Stability against breakup of a biexciton on an ionized donor with hole mass 1.25 and electron mass 1

Five point charges move in continuous three-dimensional space, with H = Σ pᵢ²/2mᵢ + Σᵢ<ⱼ qᵢqⱼ/rᵢⱼ and ħ = 1. Particles 1 to 5 have charges +1, +1, +1, −1, −1 and masses ∞, 1.25, 1.25, 1, 1. E is the bottom of the spectrum, with identical particles symmetric in space. Labels such as 14 name groups of particles. Is there a bound state, and by how much?

All bounds are rounded outwards (lower ones down, upper ones up). Percentages come from the printed numbers and, except the first trial function's, are rounded down.

By the HVZ theorem the continuum starts at the lowest breakup into two fragments. A trial energy proves binding only against lower bounds on those. A fragment with no attraction counts as 0, and a pair with attraction −g/r and ν = 1/mᵢ + 1/mⱼ has −g²/(2ν). Triples are bounded below by a verified local energy (Barta) or by their pairs, and quadruples by a splitting into triples or by H₂'s clamped-nuclei curve. Upper bounds come from Gaussians or from their own breakups. Rounded outwards:
14, 15: g = 1, ν = 1, energy −0.5
24, 25, 34, 35: g = 1, ν = 1.8, energy [−0.27778, −0.27777]
124, 125, 134, 135: [−0.50080, −0.50000], not shown to be below its pair 14
145: [−0.53050, −0.52774], at least 5.5% below its pair 14
234, 235: [−0.29333, −0.29177], at least 5.0% below its pair 24
245, 345: [−0.29238, −0.29066], at least 4.6% below its pair 24
1234, 1235: [−0.54424, −0.50000]
1245, 1345: [−0.94770, −0.81988]
2345: [−0.63333, −0.57363]

The breakups, up to symmetry, are:
fragments | their charges | energy
1245 + 3 | 0, +1 | [−0.94770, −0.81988]
234 + 15 | +1, 0 | [−0.79333, −0.79177]
124 + 35 | +1, 0 | [−0.77858, −0.77777]
2345 + 1 | 0, +1 | [−0.63333, −0.57363]
145 + 23 | −1, +2 | [−0.53050, −0.52774]
1234 + 5 | +2, −1 | [−0.54424, −0.50000]
245 + 13 | −1, +2 | [−0.29238, −0.29066]
123 + 45 | +3, −2 | 0
The lowest is 1245 + 3.

A first trial function is exp(−Σ aᵢⱼrᵢⱼ²), with a₁₄ = a₁₅ = 0.12, a₂₄ = a₂₅ = a₃₄ = a₃₅ = 0.016 and the rest zero. Its kinetic energy is (3/2)Σaν ≈ (3/2)(2 × 0.12 × 1 + 4 × 0.016 × 1.8) ≈ 0.533. Each ⟨1/r⟩ is √(8/(πΩ)), where Ω is the pair's resistance in a network of conductances aᵢⱼ: Ω₁₂ = Ω₁₃ = 35.42, Ω₁₄ = Ω₁₅ = 7.456, Ω₂₃ = 62.50, Ω₂₄ = Ω₂₅ = Ω₃₄ = Ω₃₅ = 34.54, Ω₄₅ = 13.16. The potential energy is 2 × 0.2681 − 2 × 0.5844 + 0.2019 − 4 × 0.2715 + 0.4399 ≈ −1.077. The total, about −0.544, is 43% short of −0.94770.

Sums of such Gaussians, symmetrized and with every aᵢⱼ locally optimized as a random search adds terms, under a growing cap on their widths, give in ball arithmetic the upper bounds U. Margins are relative, and rounded down.
Gaussians | U | margin below −0.94770 | below −0.81988 (no proof) | seconds
1 | −0.688 | −27.5% | −16.1% | 0.03
4 | −0.795 | −16.2% | −3.04% | 0.1
12 | −0.831 | −12.4% | 1.35% | 0.7
35 | −0.84246 | −11.2% | 2.75% | 2.1
100 | −0.84481 | −10.9% | 3.04% | 6.9
300 | −0.84523 | −10.9% | 3.09% | 40

The best U is 0.025 below the fragments' own upper bound, but two upper bounds prove nothing. Binding stays unproved until 1245 + 3 can be shown to lie above −0.84523. A separate splitting of H into triples gives E ≥ −1.2881, so the binding energy is at most 0.469.

In the last trial state (⟨1/r⟩ is rounded so as to raise the energy, and ⟨r⟩ is uncertified):
pairs | qᵢqⱼ | ⟨1/r⟩ | ⟨r⟩ | ⟨r⟩ of the pair alone
12, 13 | +1 | 0.30112 | 4.40 | –
14, 15 | −1 | 0.73682 | 2.23 | 1.50
23 | +1 | 0.19368 | 6.48 | –
24, 25, 34, 35 | −1 | 0.34994 | 4.41 | 2.70
45 | +1 | 0.38707 | 3.38 | –